Seven quantum particles joined as a network of 10 bonds: bounds from springs

Seven distinguishable particles of mass 1 move in the one-dimensional continuum at zero total momentum. They are bonded along 17, 23, 24, 25, 34, 36, 37, 45, 46, 56, and H = Σpᵢ²/2mᵢ + Σ_bonds v(r), with ħ = 1. Bound the ground-state energy E for v = ln r and v = r.

Bounds are rounded outwards (lower ones down, upper ones up), and the constants in their formulas in the safe direction. Percentages come from the printed numbers.

If the kinetic energy is at least Σap², with each p conjugate to its bond, then E is at least the sum of the lowest levels e(a) of ap² + v. The naive split divides each particle's 1/2m equally among its bonds. Any springs kr²/2 on the bonds give a split that wastes nothing: if their ground state has ⟨r²⟩ = (1/2)D on a bond, then a = kD²/2 and p = Σₗ⟨rₗ·r⟩pₗ/⟨r²⟩ (optimized Hall–Post). In the tables D, a and e are rounded down in turn, and sums count each bond of a row. For k = 1 the normal modes' z = ω² solve (z − 3)(z − 5)(z⁴ − 12z³ + 47z² − 66z + 21) = 0, and are 0.442, 2.32, 3, 3.68, 5, 5.56, so Σω = ΣD ≈ 10.43.
bonds | naive a | D | a
17 | 1/2 + 1/4 = 3/4 | 1.353726 | 0.916287
23, 36 | 1/6 + 1/8 = 7/24 | 0.995967 | 0.495975
24, 46 | 1/6 + 1/8 = 7/24 | 0.959495 | 0.460315
25, 56 | 1/6 + 1/6 = 1/3 | 1.023793 | 0.524076
34 | 1/8 + 1/8 = 1/4 | 0.930899 | 0.433286
37 | 1/8 + 1/4 = 3/8 | 1.230509 | 0.757076
45 | 1/8 + 1/6 = 7/24 | 0.958725 | 0.459576

For v = ln r, scaling gives e(a) ≥ −0.529838 + (ln a)/2. The best springs obey k ∝ 1/D, solved by iteration (0.06 s) and rounded.
bond | naive e | e at k = 1 | tuned k | D | a | e
17 | −0.6737 | −0.57356 | 0.5 | 1.90143 | 0.90385 | −0.58039
23 (×2) | −1.1460 | −0.88046 | 0.92 | 1.03777 | 0.49540 | −0.88104
24 (×2) | −1.1460 | −0.91777 | 0.97 | 0.98279 | 0.46844 | −0.90902
25 (×2) | −1.0792 | −0.85290 | 0.89 | 1.07024 | 0.50970 | −0.86681
34 | −1.2230 | −0.94802 | 1 | 0.95315 | 0.45424 | −0.92441
37 | −1.0203 | −0.66899 | 0.62 | 1.54288 | 0.73794 | −0.68179
45 | −1.1460 | −0.91857 | 0.97 | 0.98487 | 0.47043 | −0.90690
Summing over bonds gives E ≥ −10.8054 (naive), −8.41140 (k = 1) and −8.40723 (tuned k). Parabolas α + 4.4 kr²/2 that touch v lie above it, so envelope theory gives Σα + (1/2)Σω ≤ −11.5768 + 4.7685 × √4.4, and E ≤ −1.5743. A Gaussian with variances sD has ⟨H⟩ ≤ 1.1922/s + 5 ln s − 5.7576, so E ≤ −7.9257 at s = 0.238. Write it as exp(−ρ²/4s). Any function of this hyperradius ρ sees at most −0.79480∇² + 10 ln ρ − 13.837 in 6 dimensions, the operator that reproduces those terms, so E ≤ −8.0545.
Thus −8.40723 ≤ E ≤ −8.0545. Relative to ⟨T⟩ = 5, the three splits fall short by 55%, 7.1% and 7.1%, and the envelope misses by 130%. Tuning the springs closes 1% of the gap left at k = 1.

For v = r, scaling gives e(a) ≥ 1.01879 a^(1/3). The best springs obey k ∝ 1/√D, solved by iteration (0.07 s) and rounded.
bond | naive e | e at k = 1 | tuned k | D | a | e
17 | 0.9256 | 0.989528 | 0.79 | 1.520106 | 0.912735 | 0.988248
23 (×2) | 0.6756 | 0.806438 | 0.96 | 1.015517 | 0.495011 | 0.805915
24 (×2) | 0.6756 | 0.786628 | 0.98 | 0.972008 | 0.462951 | 0.788127
25 (×2) | 0.7063 | 0.821390 | 0.95 | 1.045275 | 0.518984 | 0.818721
34 | 0.6417 | 0.770920 | 1 | 0.941519 | 0.443229 | 0.776772
37 | 0.7346 | 0.928534 | 0.84 | 1.336186 | 0.749865 | 0.925576
45 | 0.6756 | 0.786207 | 0.98 | 0.972298 | 0.463228 | 0.788284
Summing over bonds gives E ≥ 7.0925 (naive), 8.304101 (k = 1) and 8.304406 (tuned k). Parabolas α + 1.65 kr²/2 that touch v lie above it, so envelope theory gives Σα + (1/2)Σω ≤ 3.2443 + 5.0294 × √1.65, and E ≤ 9.7047. A Gaussian with variances sD has ⟨H⟩ ≤ 1.2574/s + 8.2799 √s, so E ≤ 8.3486 at s = 0.452. Functions of its hyperradius see at most −0.83827∇² + 3.5235 ρ in 6 dimensions, so E ≤ 8.3348.
Thus 8.304406 ≤ E ≤ 8.3348. Relative to the best upper bound, the three splits fall short by 15%, 0.37% and 0.36%, and the envelope misses by 16%. Tuning the springs closes under 1% of the gap left at k = 1.